Magnetization steps of spins 1 on a 16-site fragment of the triangular lattice

All 16 sites have spin s = 1. H = Σ J Sᵢ·Sⱼ over 27 bonds:
J = 1 on the path 1–2–…–5, the path 9–10–…–14, 1–3, 3–5, 4–6, 4–7, 5–7, 5–8, 6–7, 6–10, 6–11, 7–8, 7–11, 7–12, 8–12, 8–13, 9–15, 10–15, 13–16, 14–16
Bound the lowest energy E(S) of each total spin. With M the total Sᶻ, which M are provably the ground state's in H − hM?

Bounds on E(S) are rounded outwards (lower ones down, upper ones up), and the largest ε is rounded up. Gaps, steps and percentages come from the printed numbers.

The polarized state has E(16) = 27×1 = 27. A magnon Σ uᵢS⁻ᵢ lowers this by ε if εuᵢ = Σⱼ J sⱼ(uᵢ − uⱼ). Here Σⱼ J sⱼ is 2 on {1,2,9,14,15,16}, 4 on {3,4,5,6,8,10,11,12,13} and 6 on {7}, which leads to ε(ε − 3)³(ε − 6)(ε³ − 13ε² + 46ε − 32)(ε⁴ − 13ε³ + 55ε² − 80ε + 21)² = 0. The largest ε is the top root of ε³ − 13ε² + 46ε − 32, just under 7.2971. With each spin split into 2s spins 1/2, magnons are bosons whose hard cores and SᶻSᶻ repulsion (J > 0) only raise the energy, so E(16 − k) ≥ 27 − 7.2971k, and ε is the saturation field.

For S = 8, split H − 3M into solvable pieces, whose minima add up to a lower bound. S(A) sums the spins on the sites A, and a ⊗ b → c gives the sizes of two spins and of their sum. M′ is a piece's own M:
  0.5 S₄·S₆ − M′ is least at 1 ⊗ 1 → 1: 0.5×(−1) − 1×1 = −1.5; likewise S₅·S₈ and S₁₁·S₁₂
  0.5 S₇·S(4,5,6,8,11,12) is least at 1 ⊗ 6 → 5: 0.5×(−7) = −3.5
  0.5 S(1,2,3)² − 2M′ is least at spin 1: 0.5×2 − 2×1 = −1; likewise S(9,10,15)² and S(13,14,16)²
  0.5 S(3,4,5)² − M′ is least at spin 0: 0.5×0 − 1×0 = 0; likewise S(6,10,11)² and S(8,12,13)²
  0.25 S(4,6,7)² − M′ is least at spin 1: 0.25×2 − 1×1 = −0.5; likewise S(5,7,8)² and S(7,11,12)²
Bonds in several pieces get their full J: 2×0.5 = 1 on 4–6, 4–7 (and bonds equivalent by symmetry). The pieces' fields total 2 on 1, 2, 9, 14, 15, 16; 2 + 1 = 3 on 3, 10, 13; 3×1 = 3 on 4…8, 11, 12. The field missing on single spins costs at most 6×1×1 = 6. Subtract the squares' s(s+1) terms, 22.5. The sum is −3×1.5 − 3.5 − 3×1 − 3×0.5 − 6 − 22.5 = −41, so at M = S, E(S) ≥ −41 + 3S.

A moment bound minimizes ⟨H⟩ requiring only ⟨O†O⟩ ≥ 0 for spin polynomials O of a given degree, and that S² acts as S(S+1) in the moments used. From degree 2 it also uses two facts about a sector's lowest state: ⟨[H, Sᵢ·Sⱼ×Sₖ]⟩ = 0, and ⟨[O, [H, O]]⟩ ≥ 0 for O = Σ c Sᵢ·Sⱼ. At S = 8 the sizes are 18 (<0.1 s) and 656 (2 s) moments. Certified bounds on E(S), with the pieces retuned for each S:
S | multiplets | magnons ≥ | pieces ≥ | degree 1 ≥ | degree 2 ≥ | trial ≤
15 | 15 | 19.702 | 18.818 | 1.624 | 19.658 | 19.703
14 | 120 | 12.405 | 12.375 | −3.659 | 13.341 | 13.492
13 | 664 | 5.108 | 6.375 | −8.571 | 7.867 | 8.338
12 | 2820 | −2.189 | 0.583 | −13.117 | 2.857 | 3.320
11 | 9708 | −9.486 | −4.917 | −17.304 | −1.756 | −1.421
10 | 28,000 | −16.783 | −9.334 | −20.108 | −5.987 | −5.423
9 | 69,120 | −24.080 | −13.334 | −22.055 | −9.842 | −9.350
8 | 148,122 | −31.377 | −17.000 | −23.445 | −13.257 | −13.112
7 | 278,070 | −38.674 | −19.400 | −24.593 | −15.384 | −14.908
6 | 459,576 | −45.971 | −21.750 | −25.518 | −16.949 | −16.315
5 | 669,240 | −53.269 | −24.000 | −26.221 | −18.233 | −17.304
4 | 854,880 | −60.566 | −25.000 | −26.700 | −19.277 | −18.294
3 | 945,504 | −67.863 | −26.000 | −26.956 | −20.087 | −19.286
2 | 877,320 | −75.160 | −27.000 | −26.989 | −20.659 | −19.951
1 | 625,992 | −82.457 | −27.000 | −26.834 | −20.984 | −20.147
0 | 227,475 | −89.754 | −27.000 | −26.334 | −21.027 | −20.055

Relative to the spectrum's width, about 27 + 20.147 = 47.147, the worst gaps to the trial energies are 148% for magnons (at S = 0), 15% for pieces (at S = 2), 38% for degree 1 (at S = 15) and 2.1% for degree 2 (at S = 4).

M = S is lowest wherever its trial energy − hS is below the lower bound − hS′ of every other spin S′. That proves these steps below saturation:
  M = 8 between h = −13.112 + 15.384 = 2.272 and −9.842 + 13.112 = 3.27
  M = 14 between h = 13.492 − 7.867 = 5.625 and 19.702 − 13.492 = 6.21
  M = 15 between h = 19.703 − 13.341 = 6.362 and 27 − 19.703 = 7.297
The widest of these, at 1/2 of the full M, spans 14% of the saturation field. The table leaves M = 0, 1, 2, 3, 4, 5, 6, 7, 9, 10, 11, 12 and 13 undecided.